How a Zeeman field on C3 polarizes the rest of 3-fluorophenol

3-Fluorophenol, C₆H₅FO, is the planar ring C(OH)–CH–C(F)–CH–CH–CH, numbered 1 to 6 in that order, with O7 on C1 and F8 on C3. The ring atoms lie on a circle in the yz plane, with z pointing from its centre to C1 and numbers increasing from +z towards +y, and outside bonds are radial (120° angles within substituents, O–H turned towards the next ring atom). It has C1–C2 = 1.41, C2–C3 = 1.39, C3–C4 = 1.39, C4–C5 = 1.40, C5–C6 = 1.40, C6–C1 = 1.40, C1–O7 = 1.35, C3–F8 = 1.34, O–H = 0.97 and C–H = 1.09 Å. Ĥ is the Coulomb Hamiltonian of 10 π electrons (48 more are frozen) in 8 orbitals: π₁² π₂² π₃² π₄² π₅² of Hartree–Fock (RHF) in cc-pVDZ, and the 3 virtual π combinations closest to the STO-3G space. Its rounded integrals define a finite-basis problem, not the continuum one. Energies are in Eh, with totals counted from E(RHF) = −404.439 Eh. The Fock levels are π₁ −0.694 (85% on F8), π₂ −0.597 (65% on O7), π₃ −0.484, π₄ −0.347 (35% on C2), π₅ −0.320 (32% on C4), π₆ 0.224 (34% on C5), π₇ 0.235 (32% on C1) and π₈ 0.453. Percentages are uncertified weights of orbitals on atoms and, below, of vectors in excitations i → a of the RHF determinant (only the largest are listed).

ψ is the lowest of 1176 ¹A′ states (in Cs), with energy E₀. Let O_b be the π spin S_z on atom b, in Löwdin-orthogonalized projections of the valence STO-3G functions. Adding −εO_a to Ĥ, where a is C3, changes ⟨O_b⟩ by εR_b to first order. Bound R_b, first when b is O7. Bounds are rounded outwards. Widths are taken from the printed bounds; other table entries, intermediate steps and diagnostics use unrounded values.

As an exception, the self-response's ratio to the uncoupled one comes from the printed numbers. Its range is rounded outwards.

R_b = 2⟨f|K⁻¹|g⟩, where K = Ĥ − E₀, and f and g are O_aψ and O_bψ, both triplets. An untimed diagonalization, then verified, supplies ψ and the gap in K ⪰ Δ for each symmetry in which f has a part:
symmetry | states | lowest state | Δ | f consists of | ‖f‖ | ‖g‖ | ⟨f, g⟩
³A′ | 1512 | 45% π₅ → π₇ | 0.188 | 12% π₄ → π₆ and 10% π₄ → π₇ | 0.3943 | 0.1572 | 0.0014

For any x and y, with residuals r = f − Kx and s = g − Ky, J = ⟨f, y⟩ + ⟨x, s⟩ is off by ⟨r|K⁻¹|s⟩. As ‖2K⁻¹ − 1/Δ‖ ≤ 1/Δ, R_b lies in 2J + (⟨r, s⟩ ± ‖r‖‖s‖)/Δ (Barnsley–Robinson). With x = y = 0 this is (0.001367 ± 0.3943×0.1572)/0.188 ≈ [−0.33, 0.34]. Taking x = f/ω, with f's mean excitation energy ω = 0.342, and y likewise, gives 0.0136 + (0.001359 ± 0.2062×0.03509)/0.188 ≈ [−0.018, 0.060]. Later rows make J stationary in larger spaces: the span of O_cψ over all atoms c, or excitations of the determinant. Widths are relative to the uncertified R_b = 0.0291.
x and y | dimension | ms | 2J | centre shift | ± | R_b | relative width | R_a
x = y = 0 | 0 | 16 | 0 | 0.007 | 0.33 | [−0.33, 0.34] | 2300% | [0.00, 1.66]
x ∝ f, y ∝ g | 1 | 19 | 0.0136 | 0.0072 | 0.0385 | [−0.018, 0.060] | 268% | [0.91, 1.37]
span of all O_cψ | 7 | 19 | 0.0218 | 0.0094 | 0.0224 | [0.008, 0.054] | 158% | [1.02, 1.29]
singles | 15 | 31 | 0.021 | 0.018 | 0.176 | [−0.14, 0.22] | 1240% | [0.80, 2.01]
up to doubles | 150 | 30 | 0.018 | 0.023 | 0.153 | [−0.12, 0.20] | 1100% | [0.89, 1.95]
up to triples | 600 | 39 | 0.0289 | 0.0009 | 0.0126 | [0.017, 0.043] | 89% | [1.100, 1.200]
up to quadruples | 1170 | 77 | 0.0287 | 0.0017 | 0.0057 | [0.024, 0.037] | 45% | [1.107, 1.154]
up to quintuples | 1467 | 120 | 0.0290633 | −0.0000059 | 0.0000223 | [0.029035, 0.029080] | 0.15% | [1.111501, 1.111572]

The 7 vectors made from the correlated ψ give an interval 7.0 times narrower than the 150 excitations of the determinant.

For all atoms, beside the uncertified sum over uncoupled RHF orbitals:
b | bonds from C3 | ⟨f, g⟩ | uncoupled | x ∝ f, y ∝ g | span of all O_cψ | up to quintuples | first of all the trial spaces to fix the sign
C3 | 0 | 0.1555 | 0.343 | [0.91, 1.37] | [1.02, 1.29] | [1.111501, 1.111572] | x ∝ f, y ∝ g
C2 | 1 | −0.0771 | −0.142 | [−0.83, −0.44] | [−0.82, −0.53] | [−0.641082, −0.641029] | x ∝ f, y ∝ g
C4 | 1 | −0.0754 | −0.136 | [−0.81, −0.42] | [−0.80, −0.51] | [−0.625741, −0.625688] | x ∝ f, y ∝ g
F8 | 1 | −0.0066 | −0.005 | [−0.007, 0.045] | [0.016, 0.047] | [0.030354, 0.030390] | span of all O_cψ
C1 | 2 | 0.0134 | 0.004 | [0.00, 0.42] | [0.14, 0.41] | [0.249949, 0.250040] | span of all O_cψ
C5 | 2 | 0.0149 | 0.004 | [0.06, 0.44] | [0.16, 0.45] | [0.278890, 0.278929] | x ∝ f, y ∝ g
C6 | 3 | −0.0260 | −0.068 | [−0.59, −0.20] | [−0.61, −0.32] | [−0.433127, −0.433074] | x ∝ f, y ∝ g
O7 | 3 | 0.0014 | 9×10⁻⁵ | [−0.018, 0.060] | [0.008, 0.054] | [0.029035, 0.029080] | span of all O_cψ

Alternation of the sign with the number of bonds provably fails at F8 and O7. The uncoupled estimate has the wrong sign at F8. By the best bounds on R_a, the self-response is 3.24 to 3.25 times the uncoupled one.